Zero-point isotope shift between ¹²C⁷⁵As and ¹³C⁷⁵As

The ²Π state of ¹²C⁷⁵As, not rotating and with electron spin ignored, is modelled in cm⁻¹ on the whole line by

H = −4.71016 d²/dx² + V, V = 39980y² + 400y³ + 800y⁴ − 800y⁵, y = 1 − e⁻ˣ < 1.

Here x = 1.7(r − 1.793) for a bond length r in Å, and the reduced mass 10.3433 u gives the kinetic coefficient K = 4.71016. V was fitted to CCSD(T)/def2-TZVPP energies from 1.56 to 2.10 Å (rms error 2 cm⁻¹ about its unrounded minimum) and made to keep a single well outside that range; the rounded numbers define H.

For ¹³C⁷⁵As (reduced mass 11.0803 u) V is the same and K = 4.39686. With E(K) the lowest eigenvalue, bound Δ = E(4.71016) − E(4.39686), and the rms spread of r in ¹²C⁷⁵As. All claims are about this model, not about experiment.

Bounds, including derived ones and any figure marked "at least", are rounded outwards (lower ones down, upper ones up). Percentages of Δ come from the printed bounds, and ⟨V⟩ is the printed upper bound less the kinetic energy.

Sturm's theorem gives V ≥ 39950(y + 3×10⁻⁵)² − 0.04, a Morse curve, so at each K used below

E(K) ≥ 1.00003√(39950K) − K/4 − 0.04.

This is 432.582 for ¹²C⁷⁵As and 417.984 for ¹³C⁷⁵As. The state exp(−px − be⁻ˣ) has kinetic energy Kp/2. For ¹²C⁷⁵As, p = 91.7 and b = 92.2 give 215.960836 and ⟨V⟩ ≈ 216.894004, so E ≤ 432.854840, with energy variance 0.3966. For ¹³C⁷⁵As, p = 94.9 and b = 95.4 give 208.631007 and ⟨V⟩ ≈ 209.616040, so E ≤ 418.247047, with energy variance 0.2929. From V ≥ 40000y² − 5, the next levels are at least 1286.5 and 1243.2. Temple's inequality subtracts 0.3966/853.65 and 0.2929/824.95, leaving the lower bounds 432.854374 and 418.246691.

Subtracting gives 14.33 ≤ Δ ≤ 14.88 with the Morse bound. But H is linear in K, so E(K) is concave, and the slope Δ/0.3133 lies between those of chords reaching a distance h further out on either side, to fictitious masses. Errors in E are then multiplied by 0.3133/h, while curvature costs more as h grows. With h = 0.2, the Morse formula gives E(4.91016) ≥ 441.646 and E(4.19686) ≥ 408.391, so

(441.646 − 432.85484)/0.2 ≤ Δ/0.3133 ≤ (418.247047 − 408.391)/0.2, or 13.7 ≤ Δ ≤ 15.5.

The table repeats this with three grades of bound on E, each also calculated at the fictitious masses. The last multiplies the trial state by a sextic in y (4 ms per mass), which gives [432.8545429, 432.8545430] and [418.2467943, 418.2467944] for the two real ones.

Δ from | Morse | Temple | Temple, 7 functions
subtraction | [14.33, 14.88] | [14.60732, 14.60815] | [14.6077485, 14.6077487]
h = 2 | [13.0, 17.2] | [13.0, 17.2] | [13.0, 17.2]
h = 0.7 | [13.7, 15.7] | [13.8, 15.6] | [13.8, 15.6]
h = 0.2 | [13.7, 15.5] | [14.20, 15.04] | [14.20, 15.04]
h = 0.04 | [12.1, 17.0] | [14.32, 14.91] | [14.32, 14.90]
h = 0.009 | [4, 24] | [14.33, 14.89] | [14.35, 14.88]

With the Morse bound, subtraction (3.8% of Δ) beats the best chords (12%, at h = 0.2). With Temple's, subtraction (0.0057% of Δ) beats the best chords (3.8%, at h = 0.009). With 7 functions, subtraction (1.4×10⁻⁶% of Δ) beats the best chords (3.6%, at h = 0.009). The table's best ends give 14.6077485 ≤ Δ ≤ 14.6077487 cm⁻¹. The harmonic rule √39980·(√4.71016 − √4.39686) = 14.68057 is too high by at least 0.072; less the Morse term 0.3133/4 it is 14.60225, too low by at least 0.0054.

The slope dE/dK is ⟨−d²/dx²⟩. Chords to K = 4.71016 ± 0.005, with 11 functions, put it between 45.8206 and 45.8451, so Heisenberg's inequality gives Var x ≥ 1/(4·45.8451). In the other direction, the sum rule Σₙ(Eₙ − E₀)|x₀ₙ|² = 4.71016 gives Var x ≤ 4.71016/(E₁ − E₀). From V ≥ 40000y² − 5, E₂ ≥ 2135, and Lehmann's method with 10 functions proves E₁ − E₀ ≥ 858.892. Dividing by the scale 1.7 Å⁻¹, the rms spread of r in ¹²C⁷⁵As lies in [4.343, 4.357] pm. A grid solution has 4.350 pm, with 0.54% of the sum rule beyond n = 1 (both uncertified). The harmonic value 4.33346 pm is too low by at least 0.0095 pm.

Gaps and ratios use the printed bounds unless stated. Intermediate decimals and uncertified values are each rounded from full precision.